Weighted clusters for the spin-1/2 Heisenberg model in a field on a modulated square lattice, J = (0.5, 0.3, 1, 1), h = 2

Spins 1/2 sit on an infinite square lattice with a periodic pattern of couplings. Its 2D cell has four sites (A1 to A4), and A2(−1,0) is A2 shifted by (−1,0) cells. Each cell's eight bonds form four symmetry classes:
class 1, J₁ = 0.5: A1–A2, A3–A4 (making dimers)
class 2, J₂ = 0.3: A1–A2(−1,0), A3–A4(1,0) (making dimers)
class 3, J₃ = 1: A1–A3(−1,−1), A2–A4(0,−1) (making dimers)
class 4, J₄ = 1: A1–A4, A2–A3 (making dimers)
H = Σ J Sᵢ·Sⱼ − h Σ Sᶻᵢ counts each bond once, with h = 2 and ħ = 1. Bound the ground-state energy per site, e.

Bounds are rounded outwards (lower ones down, upper ones up), and a tiny safety margin can shift even round values. Unless stated otherwise, gaps and percentages come from the printed numbers.

Let c₁, c₂, c₃, c₄ be the means of ⟨S·S⟩ over each class and m that of ⟨Sᶻ⟩ over the sites. Then e = 0.25 c₁ + 0.15 c₂ + 0.5 c₃ + 0.5 c₄ − 2m. Let each bond take the field (5/7)|J| from each end. One bond splits by its total Sᶻ, with levels −0.375, 0.125, −13/56, 27/56 in class 1; −0.225, 0.075, −39/280, 81/280 in class 2; −0.75, 0.25, −13/28, 27/28 in classes 3 and 4. Term by term, e ≥ −(1/2) × 0.375 − (1/2) × 0.225 − 0.75 = −1.0500.

Any state bounds e from above. These repeat a unit along the given cell vectors, perhaps with commuting or disjoint gates on top, so that interval arithmetic can evaluate them on the infinite lattice.
optimized unit | repeated by | e ≤
eight unentangled spins | (1,2) (1,0) | −0.7071
eight spins with 16 commuting gates exp(−iθSᶻSᶻ), one a bond, in local axes | (1,2) (1,0) | −0.7370
one 16-site cluster | (2,0) (0,2) | −0.7388
one 16-site cluster joined by four 4-site gates | (2,0) (0,2) | −0.7467

For Anderson's cluster bound, spread one cell's total couplings, 1 for c₁, 0.6 for c₂, 2 for c₃, 2 for c₄ and −8 for m, over the matching terms in a cluster, to make an operator W. Averaged over its symmetry copies, ⟨W⟩ = 4e in the ground state, so e ≥ λ/4 for its lowest eigenvalue λ. The weights can be tuned, and other terms added with weights that cancel over equivalent places, since neither changes that average. These are five of 38 clusters tried with tuned weights, each the best trade-off of bound and simplicity in its size range, except IV, picked as a weaker contrast:
I, A1 with its four neighbours and two further sites: A1, A2(−1,0), A2, A3(−1,−1), A4, A3(−1,0), A2(0,1)
II, A1 with its four neighbours and four further sites: A1, A2(−1,0), A2, A3(−1,−1), A4, A3(−1,0), A3, A4(0,−1), A2(0,1)
III, a class-4 bond with its six neighbours and four further sites: A1, A4, A2(−1,0), A3(−1,0), A2, A3, A2(0,1), A3(−1,−1), A4(0,−1), A1(1,1), A3(0,1), A2(−1,−1)
IV, a square with its eight neighbours: A1, A4, A3(−1,0), A2(−1,0), A1(0,1), A2(0,1), A3(−1,−1), A4(−1,−1), A2, A3, A1(−1,0), A4(−1,0)
V, a class-4 bond with its six neighbours and six further sites: A1, A4, A2(−1,0), A3(−1,0), A2, A3, A2(0,1), A3(−1,−1), A1(0,1), A4(−1,−1), A4(0,−1), A1(1,1), A3(0,1), A2(−1,−1)

The table has certified lower bounds on e, with the number of free weights in brackets. The gap is from a row's best bound to the best trial state's energy, relative to that energy's magnitude, 0.7467.
cluster | sites | bonds by class | equal weights | tuned weights | added pair terms | added three-site terms | gap | seconds
I | 7 | 1+2+2+2 | −0.9222 | −0.7922 (9) | −0.7870 (25) | −0.7867 (69) | 5.4% | 0.5
II | 9 | 2+3+3+3 | −0.8754 | −0.7778 (15) | −0.7728 (55) | not run | 3.5% | 1
III | 12 | 2+4+4+5 | −0.8696 | −0.7676 (10) | −0.7632 (40) | −0.7623 (160) | 2.1% | 43
IV | 12 | 6+2+4+4 | −0.8520 | −0.7717 (4) | −0.7675 (10) | −0.7671 (22) | 2.7% | 5
V | 14 | 4+4+6+5 | −0.8353 | −0.7644 (13) | −0.7608 (59) | not run | 1.9% | 31
On V, tuned weights close 80% of the gap from −0.8353 and added pair terms 4.1%.

Number the sites of III from 1 to 12. Each row's terms share its weight evenly.
for | terms | equal weight | mean in a ground state of that W | tuned weight
c₁ | 1–5, 2–6 | 1 | −0.417 | 1
c₂ | 1–3, 2–4 | 0.3 | −0.011 | 0.47
c₂ | 7–10, 8–9 | 0.3 | 0.053 | 0.13
c₃ | 1–8, 2–7 | 1 | −0.268 | 1.46
c₃ | 5–9, 6–10 | 1 | −0.109 | 0.54
c₄ | 1–2 | 0.4 | −0.288 | 1.09
c₄ | 3–4 | 0.4 | 0.236 | 0.07
c₄ | 5–6 | 0.4 | −0.289 | 0.44
c₄ | 7–11, 8–12 | 0.8 | 0.132 | 0.4
m | 1, 2 | −4/3 | 0.088 | −3.74
m | 3, 4 | −4/3 | 0.493 | −0.36
m | 5, 6 | −4/3 | 0.143 | −1.7
m | 7, 8 | −4/3 | 0.350 | −1.44
m | 9, 10 | −4/3 | 0.435 | −0.47
m | 11, 12 | −4/3 | 0.490 | −0.29
Equal weights let m be 0.088 on site 1 but 0.493 on the equivalent site 3. Tuning gives these two terms the weights −1.9 and −0.18, and both means become 0.259 in a mixture of the tuned W's lowest states. For total Sᶻ = 1, 2, 3, 4, 5, W's lowest levels are −2.9426, −3.0290, −3.0704, −3.0690, −2.9901, and no other sector goes below the least of them. With these rounded weights, interval Cholesky factorization proves W ≥ −3.0704, so e ≥ −0.7676.

That optimum still tells apart operators that the lattice makes equivalent. Added terms equalize the sets (a), (b) and (c) in turn, each the best of up to four tried, using six of the 30 further free weights.
set | added terms | mean just before its turn | weight
(a) | SˣSˣ + SʸSʸ on 1–10, 2–9 | −0.148 | 0.29
(a) | SˣSˣ + SʸSʸ on 3–12, 4–11 | −0.196 | −0.28
(a) | SˣSˣ + SʸSʸ on 5–7, 6–8 | −0.150 | −0.01
(b) | SˣSˣ + SʸSʸ on 1–7, 2–8 | 0.165 | 0.22
(b) | SˣSˣ + SʸSʸ on 1–12, 2–11 | 0.152 | −0.48
(b) | SˣSˣ + SʸSʸ on 5–10, 6–9 | 0.180 | 0.26
(c) | Sᶻ₁Sᶻ₉, Sᶻ₂Sᶻ₁₀ | 0.069 | 0.36
(c) | Sᶻ₃Sᶻ₈, Sᶻ₄Sᶻ₇ | 0.055 | −0.17
(c) | Sᶻ₅Sᶻ₈, Sᶻ₆Sᶻ₇ | 0.059 | −0.19
The 15 earlier weights are now 1, 0.57, 0.03, 1.47, 0.53, 1.39, 0.02, 0.47, 0.12, −4.58, −0.22, −1.62, −0.97, −0.49, −0.12. With this rounding, W ≥ −3.0578, so e ≥ −0.7645, a gain of 0.0031. With unrounded weights, the three steps bring 43%, 39% and 17% of the gain (99% in all, owing to rounding). The table's −0.7632 comes from a separate certificate, with all 40 free weights tuned to seven decimals.

The best lower bound is the table's entry for V with added pair terms, whose certificate isn't printed. So −0.7608 ≤ e ≤ −0.7467, which is 0.0396 to 0.0537 below the unentangled state's −0.7071. Diagonalizing 16 sites with periods (2,0) (1,2) gives an uncertified −0.7608.
uncertified mean | optimum of cluster V | best trial state | difference × coefficient in e
c₁ | −0.1183 | −0.1006 | 0.0044
c₂ | −0.0995 | −0.0761 | 0.0035
c₃ | −0.1554 | −0.1419 | 0.0068
c₄ | −0.1571 | −0.1452 | 0.0060
m | 0.2800 | 0.2833 | −0.0066
The last column adds up to 0.0141, which is cluster V's gap.

Retuning cluster III, without added terms, at other values of h gives these bounds, beside some of its uncertified means:
h | e ≥ | m
0.5 | −0.5435 | 0.05
1 | −0.5825 | 0.11
1.5 | −0.6555 | 0.17
2.5 | −0.9268 | 0.38
3 | −1.1501 | 0.50
4 | −1.6501 | 0.50
Used as a trial state at another h, the original ground state has energy e + (−m)(h − 2), which can't be below that row's bound. Since e ≤ −0.7467, h = 2.5 gives m ≤ (−0.9268 + 0.7467)/(−0.5) ≤ 0.361 and h = 1.5 gives m ≥ (−0.6555 + 0.7467)/0.5 ≥ 0.182.